Two-electron density-matrix bounds for the fulminate ion (CNO⁻), (14e, 11o)

The model geometry is linear, with these bond lengths in Å: C–N 1.19; N–O 1.24. H is the Coulomb Hamiltonian of 14 electrons in the 11 natural orbitals of a ¹A₁ CASSCF/cc-pVTZ solution, with 4 inner orbitals (4 a₁) kept full. This finite model is defined by its integrals in double precision, and its lower bounds say nothing about the continuum.

Orbitals (C2v labels; main atomic weights):
1 (a₁): σ(C–N); C 2s 77%, N 2s 8%
2 (b₁), 3 (b₂): π(N–O); O 2p 80%, N 2p 19%
4 (a₁): σ(C–N); C 2p 44%, N 2s 41%
5 (a₁): σ(N–O); O 2p 48%, N 2p 39%
6 (b₁), 7 (b₂): π(C–N); C 2p 45%, N 2p 44%
8 (b₁), 9 (b₂): π*(C–N); C 2p 53%, N 2p 37%
10 (a₁): σ*(N–O); N 2s 35%, O 2p 34%
11 (a₁): σ*(C–N); C 2p 31%, N 2p 30%, C 2s 19%

The determinant Φ with occupations |22222220000⟩ lies at −167.1383 hartree. E is H's lowest singlet eigenvalue, in millihartree (mEh) from there, and −E will be called the correlation energy. How closely does each positivity condition bound E, and what does it forbid?

Energy bounds are rounded outwards (lower ones down, upper ones up). The gaps and percentages that follow come from the printed numbers, and are rounded down where marked ≥.

⟨H⟩ is linear in the one- and two-electron density matrices (the moments), so its minimum under conditions that every state obeys is a lower bound, here certified in interval arithmetic. The minimizing moments are called the optimum. With annihilators a, occupations n = a†a and their total N, ⟨B†B⟩ ≥ 0 for any linear combination B of monomials aa (D), a†a† (Q) or a†a (G). For aaa (T1) or a†aa (T2), the three-electron terms cancel in ⟨B†B + BB†⟩ ≥ 0. The moments are spin-invariant, and obey the sum rules ⟨X(N − 14)⟩ = ⟨XS_z⟩ = 0 for X = 1 or a†a. So the 14 electrons form 28 singlet and 63 triplet pairs, and the 8 holes 10 and 18. The 1,111 distinct moments fill blocks of these sizes.
operators | A₁ | A₂ | B₁ | B₂
D, Q, spin 0 | 27 | 9 | 15 | 15
D, Q, spin 1 | 16 | 9 | 15 | 15
G, spin 0 | 43 | 18 | 30 | 30
G, spin 1 | 43 | 18 | 30 | 30
T1, spin 1/2 | 130 | 90 | 110 | 110
T1, spin 3/2 | 40 | 45 | 40 | 40
T2, spin 1/2 | 395 | 270 | 333 | 333
T2, spin 3/2 | 170 | 135 | 150 | 150

H couples Φ by V = 222 mEh to a function with occupations |22222111100⟩ that lies Δ = 1105 above it, so those two alone reach about Δ/2 − √(V² + Δ²/4) = −43. Full CI (8,412 ¹A₁ functions) gives a state Ψ with the leading weights |22222220000⟩ 0.907, |22222111100⟩ 0.018, |22222022000⟩ 0.013, |22222200200⟩ 0.013, |21221221010⟩ 0.0050, |22121220110⟩ 0.0050 and occupations 1.994, 1.986, 1.986, 1.982, 1.969, 1.944, 1.944, 0.072, 0.072, 0.035, 0.016. Ψ proves E ≤ −178.573 and is numerically exact, so a lower bound's gap to that is its own slack. Among cheaper upper bounds, CISD (132 functions) gives −162.2, CISDT (740 functions) gives −167.1 and CISDTQ (2,580 functions) gives −177.94.

In the ladder, Pauli caps each spin orbital at one electron. An eigenvalue is the least value of a condition's mean square over B with coefficients of norm 1, and the last column has those below −10⁻⁵ of the next two conditions, at each optimum.
conditions | E ≥ | gap | gap over −E | seconds | eigenvalues
D | −20103 | 19924.427 | 11158% | 0.8 | Q −6.0, G −42
D+Pauli | −13493 | 13314.427 | 7456% | 0.7 | Q −1.0, G −11
DQ | −1281 | 1102.427 | 617% | 0.7 | G −1.8, T1 −0.36
DG | −240.2 | 61.627 | 35% | 1 | Q −0.079, T1 −0.072
DQG | −202.6 | 24.027 | 13% | 1.1 | T1 −0.0073, T2 −0.0098
DQG+T1 | −195.01 | 16.437 | 9.2% | 3.5 | T2 −0.0068
DQG+T2 | −180.106 | 1.533 | 0.86% | 29 | –
DQG+T1+T2 | −180.106 | 1.533 | 0.86% | 31 | –

D alone lets orbital 5 [σ(N–O)] hold 5.56 electrons, and Pauli closes 33% of the D gap.

The D+Pauli optimum violates Q, for example on orbital 5 [σ(N–O)]. For B = a†₅↑a†₅↓, B†B = (1−n₅↑)(1−n₅↓) = 1 − n₅↑ − n₅↓ + n₅↑n₅↓ has the mean 0.006 in Ψ, but −0.955 in that optimum. In all, Q closes 92% of the D+Pauli gap. Imposing this inequality alone gives E ≥ −13442, or 0.4% of the gain from Q.

The DQ optimum violates G, for example on orbitals 6, 7 [π(C–N)] and 8, 9 [π*(C–N)]. Take B₁ = a†₉↓a₇↓, B₂ = a†₈↓a₆↓ and B₃ = a†₆↑a₈↑.
rounded mean of | Ψ | DQ
B₁†B₁ = n₇↓(1−n₉↓) = n₇↓ − n₇↓n₉↓ | 0.962 | 0.721
B₂†B₂ = n₆↓(1−n₈↓) = n₆↓ − n₆↓n₈↓ | 0.962 | 0.721
B₃†B₃ = (1−n₆↑)n₈↑ = n₈↑ − n₆↑n₈↑ | 0.026 | 0.157
B₁†B₂ = a†₇↓a₉↓a†₈↓a₆↓ = −a†₇↓a†₈↓a₉↓a₆↓ | −0.021 | −0.008
B₁†B₃ = a†₇↓a₉↓a†₆↑a₈↑ = a†₆↑a†₇↓a₉↓a₈↑ | 0.078 | 0.404
B₂†B₃ = a†₆↓a₈↓a†₆↑a₈↑ = a†₆↑a†₆↓a₈↓a₈↑ | −0.114 | −0.386
For B = B₁ − B₂ − 2B₃, the last column gives ⟨B†B⟩ = 0.721 + 0.721 + 4×0.157 + 2×0.008 − 4×0.404 − 4×0.386 = −1.074, against 1.302 in Ψ. In all, G closes 98% of the DQ gap. Imposing this 3×3 block alone gives E ≥ −1272, or 0.8% of the gain from G. All of G on these 4 orbitals gives E ≥ −1183, or 9.1% of that gain.

The DG optimum violates Q, for example on orbitals 1 [σ(C–N)], 6 [π(C–N)] and 8 [π*(C–N)]. Take B₁ = a†₈↑a†₈↓, B₂ = a†₆↑a†₆↓ and B₃ = a†₁↑a†₁↓.
rounded mean of | Ψ | DG
B₁†B₁ = (1−n₈↑)(1−n₈↓) = 1 − n₈↑ − n₈↓ + n₈↑n₈↓ | 0.946 | 0.937
B₂†B₂ = (1−n₆↑)(1−n₆↓) = 1 − n₆↑ − n₆↓ + n₆↑n₆↓ | 0.015 | 0.017
B₃†B₃ = (1−n₁↑)(1−n₁↓) = 1 − n₁↑ − n₁↓ + n₁↑n₁↓ | 0.002 | 0.006
B₁†B₂ = a₈↓a₈↑a†₆↑a†₆↓ = a†₆↑a†₆↓a₈↓a₈↑ | −0.114 | −0.142
B₁†B₃ = a₈↓a₈↑a†₁↑a†₁↓ = a†₁↑a†₁↓a₈↓a₈↑ | −0.029 | −0.095
B₂†B₃ = a₆↓a₆↑a†₁↑a†₁↓ = a†₁↑a†₁↓a₆↓a₆↑ | 0.004 | 0.000
For B = B₁ + 3B₂ + 3B₃, the last column gives ⟨B†B⟩ = 0.937 + 9×0.017 + 9×0.006 − 6×0.142 − 6×0.095 + 18×0.000 = −0.278, against 0.313 in Ψ. In all, Q closes 61% of the DG gap. Imposing this 3×3 block alone gives E ≥ −239.4, or 2.1% of the gain from Q. All of Q on these 3 orbitals gives E ≥ −238.8, or 3.7% of that gain.

The DQG optimum violates T1, for example on orbitals 4 [σ(C–N)], 5 [σ(N–O)], 10 [σ*(N–O)] and 11 [σ*(C–N)]. Take B₁ = a₁₁↑a₁₀↓a₁₀↑, B₂ = a₁₁↑a₅↓a₅↑ and B₃ = a₁₁↑a₅↓a₄↑ (braces are anticommutators).
rounded mean of | Ψ | DQG
{B₁†, B₁} = n₁₀↑n₁₀↓n₁₁↑ + (1−n₁₀↑)(1−n₁₀↓)(1−n₁₁↑) = 1 − n₁₀↑ − n₁₀↓ − n₁₁↑ + n₁₀↑n₁₀↓ + n₁₀↑n₁₁↑ + n₁₀↓n₁₁↑ | 0.9651 | 0.9679
{B₂†, B₂} = n₅↑n₅↓n₁₁↑ + (1−n₅↑)(1−n₅↓)(1−n₁₁↑) | 0.0086 | 0.0068
{B₃†, B₃} = n₄↑n₅↓n₁₁↑ + (1−n₄↑)(1−n₅↓)(1−n₁₁↑) | 0.0043 | 0.0027
{B₁†, B₂} = [n₁₁↑ + (1−n₁₁↑)]a†₁₀↑a†₁₀↓a₅↓a₅↑ = a†₁₀↑a†₁₀↓a₅↓a₅↑ | −0.0658 | −0.0766
{B₁†, B₃} = [n₁₁↑ + (1−n₁₁↑)]a†₁₀↑a†₁₀↓a₅↓a₄↑ = a†₁₀↑a†₁₀↓a₅↓a₄↑ | −0.0147 | −0.0051
{B₂†, B₃} = [n₅↓n₁₁↑ − (1−n₅↓)(1−n₁₁↑)]a†₅↑a₄↑ = −(1 − n₅↓ − n₁₁↑)a†₅↑a₄↑ | 0.0037 | 0.0038
For B = B₁ + 10B₂ − 8B₃, the last column gives ⟨B†B + BB†⟩ = 0.9679 + 100×0.0068 + 64×0.0027 − 20×0.0766 + 16×0.0051 − 160×0.0038 = −0.2377, against 0.4275 in Ψ. In all, T1 closes 32% of the DQG gap. Imposing this 3×3 block alone gives E ≥ −202.4, or 2.6% of the gain from T1. All of T1 on these 4 orbitals gives E ≥ −201.9, or 9.2% of that gain.

The DQG optimum violates T2, for example on orbitals 4 [σ(C–N)], 5 [σ(N–O)], 10 [σ*(N–O)] and 11 [σ*(C–N)]. Take B₁ = a†₅↓a₁₁↑a₁₀↑, B₂ = a†₁₀↓a₁₁↑a₅↑ and B₃ = a†₁₀↓a₁₁↑a₄↑.
rounded mean of | Ψ | DQG
{B₁†, B₁} = (1−n₅↓)n₁₀↑n₁₁↑ + n₅↓(1−n₁₀↑)(1−n₁₁↑) = n₅↓ − n₅↓n₁₀↑ − n₅↓n₁₁↑ + n₁₀↑n₁₁↑ | 0.9664 | 0.9690
{B₂†, B₂} = n₅↑(1−n₁₀↓)n₁₁↑ + (1−n₅↑)n₁₀↓(1−n₁₁↑) | 0.0085 | 0.0073
{B₃†, B₃} = n₄↑(1−n₁₀↓)n₁₁↑ + (1−n₄↑)n₁₀↓(1−n₁₁↑) | 0.0052 | 0.0042
{B₁†, B₂} = −[n₁₁↑ + (1−n₁₁↑)]a†₁₀↑a†₁₀↓a₅↓a₅↑ = −a†₁₀↑a†₁₀↓a₅↓a₅↑ | 0.0658 | 0.0766
{B₁†, B₃} = −[n₁₁↑ + (1−n₁₁↑)]a†₁₀↑a†₁₀↓a₅↓a₄↑ = −a†₁₀↑a†₁₀↓a₅↓a₄↑ | 0.0147 | 0.0051
{B₂†, B₃} = [(1−n₁₀↓)n₁₁↑ − n₁₀↓(1−n₁₁↑)]a†₅↑a₄↑ = −(n₁₀↓ − n₁₁↑)a†₅↑a₄↑ | 0.0041 | 0.0052
For B = B₁ − 9B₂ + 7B₃, the last column gives ⟨B†B + BB†⟩ = 0.9690 + 81×0.0073 + 49×0.0042 − 18×0.0766 + 14×0.0051 − 126×0.0052 = −0.1965, against 0.4145 in Ψ. In all, T2 closes 94% of the DQG gap. Imposing this 3×3 block alone gives E ≥ −202.4, or 0.9% of the gain from T2. All of T2 on these 4 orbitals gives E ≥ −201.4, or 5.3% of that gain.

The DQG+T1 optimum violates T2, for example on orbitals 2, 3 [π(N–O)], 5 [σ(N–O)], 10 [σ*(N–O)] and 11 [σ*(C–N)]. Take B₁ = a†₁₀↓a₁₁↑a₅↑, B₂ = a†₃↓a₅↑a₃↑, B₃ = a†₂↓a₅↑a₂↑ and B₄ = a†₁₀↓a₁₀↑a₅↑.
rounded mean of | Ψ | DQG+T1
{B₁†, B₁} = n₅↑(1−n₁₀↓)n₁₁↑ + (1−n₅↑)n₁₀↓(1−n₁₁↑) = n₁₀↓ − n₅↑n₁₀↓ + n₅↑n₁₁↑ − n₁₀↓n₁₁↑ | 0.0085 | 0.0078
{B₂†, B₂} = n₃↑(1−n₃↓)n₅↑ + (1−n₃↑)n₃↓(1−n₅↑) | 0.0044 | 0.0039
{B₃†, B₃} = n₂↑(1−n₂↓)n₅↑ + (1−n₂↑)n₂↓(1−n₅↑) | 0.0044 | 0.0039
{B₄†, B₄} = n₅↑n₁₀↑(1−n₁₀↓) + (1−n₅↑)(1−n₁₀↑)n₁₀↓ | 0.0052 | 0.0030
{B₁†, B₂} = −[n₅↑ + (1−n₅↑)]a†₃↓a†₁₁↑a₁₀↓a₃↑ = −a†₃↓a†₁₁↑a₁₀↓a₃↑ | −0.0002 | −0.0001
{B₁†, B₃} = −[n₅↑ + (1−n₅↑)]a†₂↓a†₁₁↑a₁₀↓a₂↑ = −a†₂↓a†₁₁↑a₁₀↓a₂↑ | −0.0002 | −0.0001
{B₁†, B₄} = [n₅↑(1−n₁₀↓) − (1−n₅↑)n₁₀↓]a†₁₁↑a₁₀↑ = (n₅↑ − n₁₀↓)a†₁₁↑a₁₀↑ | −0.0048 | −0.0045
{B₂†, B₃} = [n₅↑ + (1−n₅↑)]a†₂↓a†₃↑a₃↓a₂↑ = a†₂↓a†₃↑a₃↓a₂↑ | −0.0002 | −0.0013
{B₂†, B₄} = −[n₅↑ + (1−n₅↑)]a†₃↑a†₁₀↓a₁₀↑a₃↓ = −a†₃↑a†₁₀↓a₁₀↑a₃↓ | −0.0006 | −0.0016
{B₃†, B₄} = −[n₅↑ + (1−n₅↑)]a†₂↑a†₁₀↓a₁₀↑a₂↓ = −a†₂↑a†₁₀↓a₁₀↑a₂↓ | −0.0006 | −0.0016
For B = B₁ + B₂ + B₃ + 2B₄, the last column gives ⟨B†B + BB†⟩ = 0.0078 + 0.0039 + 0.0039 + 4×0.0030 − 2×0.0001 − 2×0.0001 − 4×0.0045 − 2×0.0013 − 4×0.0016 − 4×0.0016 = −0.0062, against 0.0129 in Ψ. In all, T2 closes 91% of the DQG+T1 gap. Imposing this 4×4 block alone gives E ≥ −194.92, or 0.6% of the gain from T2. All of T2 on these 5 orbitals gives E ≥ −194.74, or 1.8% of that gain.

The optima's moments, here and above, are uncertified. In this selection, n with no arrow counts both spins, and S is an orbital's spin.
rounded mean of | Ψ | DQG+T1+T2 | DQG+T1 | DQG | DQ
n₁ | 1.994 | 1.993 | 1.990 | 1.990 | 1.640
n₂, n₃ | 1.986 | 1.986 | 1.981 | 1.982 | 1.764
n₄ | 1.982 | 1.982 | 1.979 | 1.977 | 1.742
n₅ | 1.969 | 1.968 | 1.967 | 1.965 | 1.733
n₆, n₇ | 1.944 | 1.942 | 1.936 | 1.933 | 1.619
n₈, n₉ | 0.072 | 0.074 | 0.083 | 0.088 | 0.492
n₁₀ | 0.035 | 0.036 | 0.044 | 0.043 | 0.784
n₁₁ | 0.016 | 0.016 | 0.019 | 0.020 | 0.351
a†₈↑a†₈↓a₆↓a₆↑ | −0.114 | −0.116 | −0.120 | −0.123 | −0.386
a†₁₀↑a†₁₀↓a₅↓a₅↑ | −0.066 | −0.067 | −0.072 | −0.077 | −0.131
a†₈↑a†₈↓a₂↓a₂↑ | −0.032 | −0.033 | −0.041 | −0.035 | −0.150
S₆·S₈ | −0.016 | −0.015 | −0.016 | −0.016 | 0.018
S₅·S₁₀ | −0.009 | −0.008 | −0.009 | −0.009 | −0.005

So −180.106 ≤ E ≤ −178.573. CISD provably holds at least 162.2/202.6 ≥ 80.0% of the correlation energy by DQG, and 162.2/180.106 ≥ 90.0% by DQG+T1+T2.